Building the Kantorovich potential of four electrons on 8 sites of a body-centred cubic lattice

A finite lattice model has four electrons, at most one per site. With coordinates in units of 1/√3, the sites are A (0,1,0), B (0,3,0), C (1,0,1), D (1,2,1), E (0,1,2), F (2,1,2), G (2,3,2), H (1,4,3). The screened pair energy 100 exp(−r/3)/r is rounded to w = 72, 59, 36, 28, 26, 17, 16 at squared distances r² = 1, 4/3, 8/3, 11/3, 4, 19/3, 20/3. The mean occupations are ρ = A 0.6, B 0.4, C 0.5, D 0.7, E 0.4, F 0.5, G 0.7, H 0.2. A plan is a mixture of configurations (lists of occupied sites) with these means, and V is the least mean repulsion of any plan. No quantum state with these occupations has less.

The pair energies are
   B  C  D  E  F  G  H
A 59 72 72 59 36 26 17
B    28 72 36 26 36 28
C       59 72 72 28 16
D          72 72 72 36
E             59 36 28
F                59 28
G                   72

Given any potential u on the sites, call a configuration's repulsion minus its sum of u its net energy. If c is the lowest of the 70 net energies, averaging gives V ≥ c + Σ u_i ρ_i. Start from the potential of ρ less the one unit of charge nearest the site (its own first), rounded: u = A 144, B 115, C 147, D 202, E 153, F 153, G 131, H 76. The lowest is ADFH, with c = 261 − 144 − 202 − 153 − 76 = −314, so V ≥ −314 + 591.9 = 277.9.

If every lowest configuration has at most k electrons in a set S, but ρ(S) > k, raising u on S by δ gains δ(ρ(S) − k), until a fuller configuration ties. Each step scans many sets for an S with a large gain. It lists the configurations that are lowest, then one that ties with them soonest and its present net energy.
1. S = DG has ρ = 1.4 but gets 1 from ADFH. BCDG has 2 there, at 295 − 115 − 147 − 202 − 131 = −300, so δ = 14. Now u = (144, 115, 147, 216, 153, 153, 145, 76), c = −328, V ≥ 283.5.
2. S = ACEFG has ρ = 2.7 but gets 2 from ADFH, BCDG. AEFG has 4 there, at 275 − 144 − 153 − 153 − 145 = −320, so δ = 8/2 = 4. Now u = (148, 115, 151, 216, 157, 157, 149, 76), c = −336, V ≥ 286.3.
3. S = ABCDEF has ρ = 3.1 but gets 3 from ADFH, AEFG, BCDG, BCEG. BCDF has 4 there, at 329 − 115 − 151 − 216 − 157 = −310, so δ = 26. Now u = (174, 141, 177, 242, 183, 183, 149, 76), c = −414, V ≥ 288.9.
4. S = DE has ρ = 1.1 but gets 1 from ADFH, AEFG, BCDF, BCDG, BCEG. ADEF has 2 there, at 370 − 174 − 242 − 183 − 183 = −412, so δ = 2. Now u = (174, 141, 177, 244, 185, 183, 149, 76), c = −416, V ≥ 289.1.
5. S = AC has ρ = 1.1 but gets at most 1 from ADEF, ADFH, AEFG, BCDF, BCDG, BCEG, BDEF, CDEG. ACDG has 2 there, at 329 − 174 − 177 − 244 − 149 = −415, so δ = 1. Now u = (175, 141, 178, 244, 185, 183, 149, 76), c = −417, V ≥ 289.2.

The lowest configurations can now be mixed into ρ, and such a plan attains the bound:
probability | configuration | repulsion | sum of u
0.3 | BCDG | 28 + 72 + 36 + 59 + 28 + 72 = 295 | 712
0.2 | ADFH | 72 + 36 + 17 + 72 + 36 + 28 = 261 | 678
0.2 | AEFG | 59 + 36 + 26 + 59 + 36 + 59 = 275 | 692
0.1 | ACDG | 72 + 72 + 26 + 59 + 28 + 72 = 329 | 746
0.1 | ADEF | 72 + 59 + 36 + 72 + 72 + 59 = 370 | 787
0.1 | BCEG | 28 + 36 + 36 + 72 + 28 + 36 = 236 | 653
Hence V = 0.3·295 + 0.2·261 + 0.2·275 + 0.1·329 + 0.1·370 + 0.1·236 = 289.2, which is 71.54 below the mean field, Σ_{i<j} w_ij ρ_i ρ_j = 360.74. Relative to that 71.54, the gap was 16% initially, 8.0% after step 1, 0.42% after step 3 and 0.14% after step 4.

Other starting points would have given:
trial potential | u, rounded | lowest | V ≥ | gap
zero | 0, 0, 0, 0, 0, 0, 0, 0 | ABFH | 194 | 133%
the Hartree potential Σ_{j≠i} w_ij ρ_j | 173, 158, 183, 224, 197, 189, 153, 130 | BEFH | 252.7 | 51%
the Fermi–Amaldi potential, 3/4 of Σ_{j≠i} w_ij ρ_j | 130, 119, 137, 168, 147, 142, 115, 98 | BEFH | 240.6 | 68%